A spin glass with local fields on the Shastry–Sutherland lattice, repeating every 16 sites

The infinite Shastry–Sutherland lattice has sites (1,−2), (−2,−1), (2,1), (−1,2), repeated with periods (6,0) and (0,6), with metric R² = x² + y². Spins σ = ±1 have H = −Σ J σσ′ − Σ η σ, with bonds on the pairs at R² = 8 and those at 10. The couplings have periods (12,0) and (0,12). A cell's sites are a (1,−2), b (7,−2), c (−2,−1), d (4,−1), e (2,1), f (8,1), g (−1,2), h (5,2), i (1,4), j (7,4), k (−2,5), l (4,5), m (2,7), n (8,7), o (−1,8), p (5,8). Two letters name a bond, which may cross into the next cell. Unless listed, J = 1 and η = 0.

Sample 1: J = −1 on ac, ad, bn, bp, ei, kn; η = −1 on h, i, j; η = 1 on e; η = −2 on g; η = 2 on p.
Sample 2: J = −1 on ac, am, ao, bc, cf, de, eg, fg, fh, gi, hl, ik, lm, no; η = −1 on g; η = 1 on a, c, h; η = −2 on e; η = 2 on l, m.
Sample 3: J = −1 on bn, cg, fj, gk, il, ko, mp; η = −1 on o; η = 1 on g, i; η = −2 on l, p; η = 2 on e.
Sample 4: J = −1 on ac, bn, cf, fg, gi, gk, hj, jl, kn; η = −1 on b, l, o; η = 1 on d; η = −2 on f; η = 2 on e, g, m, p.

Bound each sample's ground-state energy per cell, E₀, over all configurations of the infinite lattice.

Per cell, E = −S + 2W, where S is the sum of the strengths |J| and |η|, and W is that sum over the broken (positive) terms. A loop with a negative product of J, or a path [a…b] with a negative product of J and its two end fields, must break one of these terms. If such loops and paths are weighted so that those through each term add to at most its strength, their total weight is at most W. Those tried here repeat no letter, paths have at most 6 terms, and loops must close in the infinite lattice.

Sample 1 has S = 48. Its shortest candidates have 3 terms ([eg], [eh], aco, ade, bdp, egi, jkn, kno), and the best weights give W ≥ 6. Breaking ac, ad, bd, eg, eh, kn in every cell would pay for these, but gives bcon no break. Allowing up to 4, 5, 6 terms (27, 71, 232 candidates) gives 8, 8, 9.
The certificate puts weight 1 on ade, aco, bdp, egi, kno, [eh], [ilp], [gkimp], [gcbnj]. So E₀ ≥ −48 + 2·9 = −30.
Setting σ = −1 on the whole cell breaks ac, ad, bn, bp, ei, kn, e, p (a single letter is a field), so W = 9 and E₀ = −30. The shortest loops and paths proved 67% of W. A ground state can break terms with spare strength only at zero density, and here these are am, bf, cf, dh, fg, fh, fj, hj, hl, jk, jl, lm, mo, np.

Sample 2 has S = 50. Its shortest candidates have 3 terms ([ac], [ae], [am], [cg], [eg], [eh], [hl], [lm], ade, deh, fhj, hjl, ilm, kno, lmp), and the best weights give W ≥ 7. Breaking de, hj, kn, lm, a, g, h in every cell would pay for these, but gives adpm no break. Allowing up to 4, 5, 11 terms (28, 105, 4366 candidates) gives 10, 21/2, 21/2.
The certificate puts weight 1 on ade, hjl, kno, [am], [eh], bdhf, fgkj, [eil]; 1/2 on lmp, [cg], [lm], [cbpl], [gcom]. So E₀ ≥ −50 + 2·(21/2) = −29.
Setting σ = −1 only on c, g, k, o breaks am, de, fh, hl, jk, kn, lm, mo, c, e, so W = 11 and E₀ ≤ −28. The bounds differ by 4.5% of the cost 2W, because mo, of strength 1, carries only weight 1/2. Other loops and paths, and larger cells of spins, were not tried.

Sample 3 has S = 49. Its shortest candidates have 3 terms (bnp, cfg, fhj, gik, ilm, kno, lmp), and the best weights give W ≥ 6. Breaking bn, cf, fh, gi, kn, lm in every cell would pay for these, but gives adpm no break. Allowing up to 4 terms (26 candidates) gives 9.
The certificate puts weight 1 on bnp, cfg, fhj, gik, kno, lmp, ehli, [edp], [eao]. So E₀ ≥ −49 + 2·9 = −31.
Setting σ = −1 only on j, k, l, n, p breaks bp, cg, dp, hj, hl, ik, lm, no, o, so W = 9 and E₀ = −31. The shortest loops and paths proved 67% of W. Strength is spare on ac, ad, am, bc, bd, bf, co, dh, eg, im, jk, jl, jn, mo, g, i, l, p.

Sample 4 has S = 54. Its shortest candidates have 3 terms ([bd], [bp], [lm], [lp], [mo], aco, bcf, bnp, egi, fhj, jkn, kno), and the best weights give W ≥ 9. Breaking ac, bc, bn, eg, fh, kn, mo, b, l in every cell would pay for these, but gives jlpn no break. Allowing up to 4, 5, 6 terms (48, 150, 512 candidates) gives 10, 21/2, 11.
The certificate puts weight 1 on [lp], [mo]; 1/2 on aco, bnp, bcf, egi, fhj, jkn, kno, [bp], [bd], acge, bcon, [dbf], [ehf], [gim], jlmpn, [gkim], [eikjf], [eaokg]. So E₀ ≥ −54 + 2·11 = −32.
Setting σ = −1 only on f, j, k breaks ac, bf, bn, fh, gi, ik, jn, ko, b, l, o, so W = 11 and E₀ = −32. The shortest loops and paths proved 82% of W. Strength is spare on ad, am, cf, cg, de, dh, dp, eh, fg, hj, hl, il, jl, lm, mp, e, f, g, p.

All this took 2 s.